Bose–Hubbard model on the simple cubic lattice at filling 3

Each site of the infinite simple cubic lattice holds any number of bosons, n = b†b. A site has 6 neighbours.
H = −Σ_⟨ij⟩ K_ij + Σ u_i, with K_ij = b_i†b_j + h.c. and u = 10n(n − 1).
Bound e, the lowest energy per site at mean density ⟨n⟩ = 3.

Bounds and percentage ranges are rounded outwards (lower ends down, upper ends up). Gaps and other percentages come from the printed numbers.

Anderson's bound writes H as a sum of overlapping cluster Hamiltonians h, each at least its lowest level. A chemical potential handles the density: replacing u by v = u − 41n shifts e by −123. Each h conserves N = Σ n, so small N can be diagonalized (levels at or near the minimum are rounded down, to certified floors). For the tail of large N, h is bounded by a sum of one-site floors, since ±K_ij ≤ n_i + n_j.
A bond has h = −K₁₂ + (1/6)(v₁ + v₂). On |3, 3⟩, |4, 2⟩, |5, 1⟩, |6, 0⟩ (symmetrized) it is [−21, −2√6, 0, 0; −2√6, −53/3, −√10, 0; 0, −√10, −23/3, −√6; 0, 0, −√6, 9]. For N = 0…7 the lowest levels are 0, −7.833, −14.603, −19.5, −22.919, −24.615, −24.7168, −23.138. For whole n the floor is (5/3)n² − 9.5n ≥ 3n − 70/3 on each end, so h ≥ 3N − 140/3, which is at least −22.6667 from N = 8 on. So e ≥ 123 + 3 × (−24.7168) ≥ 48.849.

For the star of bonds around a site, let h be 0.57u − 26.4n at the centre, plus the mean of 0.43u − 18.7n − 3K over its 6 neighbours. For N = 0…23 the lowest levels are 0, −26.464, −41.649, −47.086, −51.292, −55.143, −58.741, −62.118, −65.272, −68.184, −70.827, −73.209, −75.347, −77.252, −78.924, −80.358, −81.545, −82.487, −83.19, −83.657, −83.8904, −83.887, −83.643, −83.16, and none is below −82.439 from there to N = 29. For whole n the floor is 5.7n² − 35.1n ≥ 2n − 60 on the centre and (43/60)n² − (13/3)n ≥ 2n − 208/15 on each of 6 tips, so h ≥ 2N − 143.2, which is at least −83.2 from N = 30 on. The stars add up to H with u replaced by u − 45.1n, so e ≥ 135.3 − 83.8904 ≥ 51.409.

Trial states bound e from above. The best Gutzwiller product of one-site states that was found has probabilities P(0), P(1), … ≈ <0.001, 0.013, 0.222, 0.537, 0.207, 0.020, 0.001, <0.001, … with |⟨b⟩| = 1.49. From its unrounded amplitudes, on-site energy 65.675 and hopping −13.406 give e ≤ 52.269. Products of clusters of 2 sites, holding 1/6 of the bonds, give 52.229. Those of 4 sites, holding 1/3 of the bonds, give 52.187.

In the table, a cluster's bonds first have equal weights within a class, each with its share of its ends. Then each u, n and bond gets its own weight. The chemical potential is optimized for every entry. Sectors up to the listed N are certified one by one, on symmetric states, which hold the lowest level by Perron–Frobenius. Gaps from the reweighted bounds to 52.187 are relative to T = 13.4, the size of the hopping energy in the cluster product.
clusters | sites | N ≤ | states in the largest sector | e ≥ (equal) | e ≥ (reweighted) | gap | seconds
bonds | 2 | 24 | 13 | 48.849 | 48.849 | 25% | 0.08
4-rings | 4 | 16 | 145 | 50.580 | 50.580 | 12% | 0.1
two 4-rings on one bond | 6, 6 | 24 | 29939 | 51.022 | 51.113 | 8.0% | 24
stars | 7 | 34 | 15121 | 51.387 | 51.413 | 5.8% | 9

Once averaged over the lattice's symmetries, a state has the same ⟨n⟩, ⟨u⟩ and ⟨K⟩ throughout each class, and reweighting exploits that. The optimum of the equally weighted stars has these uncertified averages:
part | averages | its best share of the class's u or K
α: 1 site of degree 6 | ⟨n⟩ = 3.00, ⟨u⟩ = 65.64 | 0.57
β: 6 sites of degree 1 | ⟨n⟩ = 3.00, ⟨u⟩ = 64.91 | 0.43
6 bonds α–β | ⟨K⟩ = 4.63 | 1.00
After reweighting, ⟨u⟩ = 65.30 on sites and ⟨K⟩ = 4.63 on bonds. Leaving the weights of n or of u unoptimized gives 51.392 or 51.387. With all weights free, also making equivalent sites agree on every P(n) up to n = 6 adds nothing visible. At the reweighted optimum (51.413) the 7-site cluster has N = 21, and P(n) ≈ <0.001, 0.011, 0.213, 0.557, 0.202, 0.016, 0.001, <0.001, … on a site of degree 6, against <0.001, 0.013, 0.221, 0.539, 0.207, 0.019, 0.001, <0.001, … in the cluster product. Thus 51.413 ≤ e ≤ 52.187, and the Gutzwiller bound is too high by 0.61% to 6.4% of T.

With the hopping scaled by s, using reweighted 4-rings:
s | e ≥ | Gutzwiller e ≤ | its largest |⟨b⟩|
1/4 | 59.285 | 59.995 | 0.41
1/2 | 57.105 | 58.300 | 1.29
3/4 | 54.037 | 55.488 | 1.43
5/4 | 46.914 | 48.819 | 1.54
3/2 | 43.114 | 45.212 | 1.56
2 | 35.248 | 37.678 | 1.60
As e is concave in s, the true hopping energy at s = 1 is at least (35.248 − 52.187)/1 = −16.939 and at most (52.187 − 57.105)/0.5 = −9.836.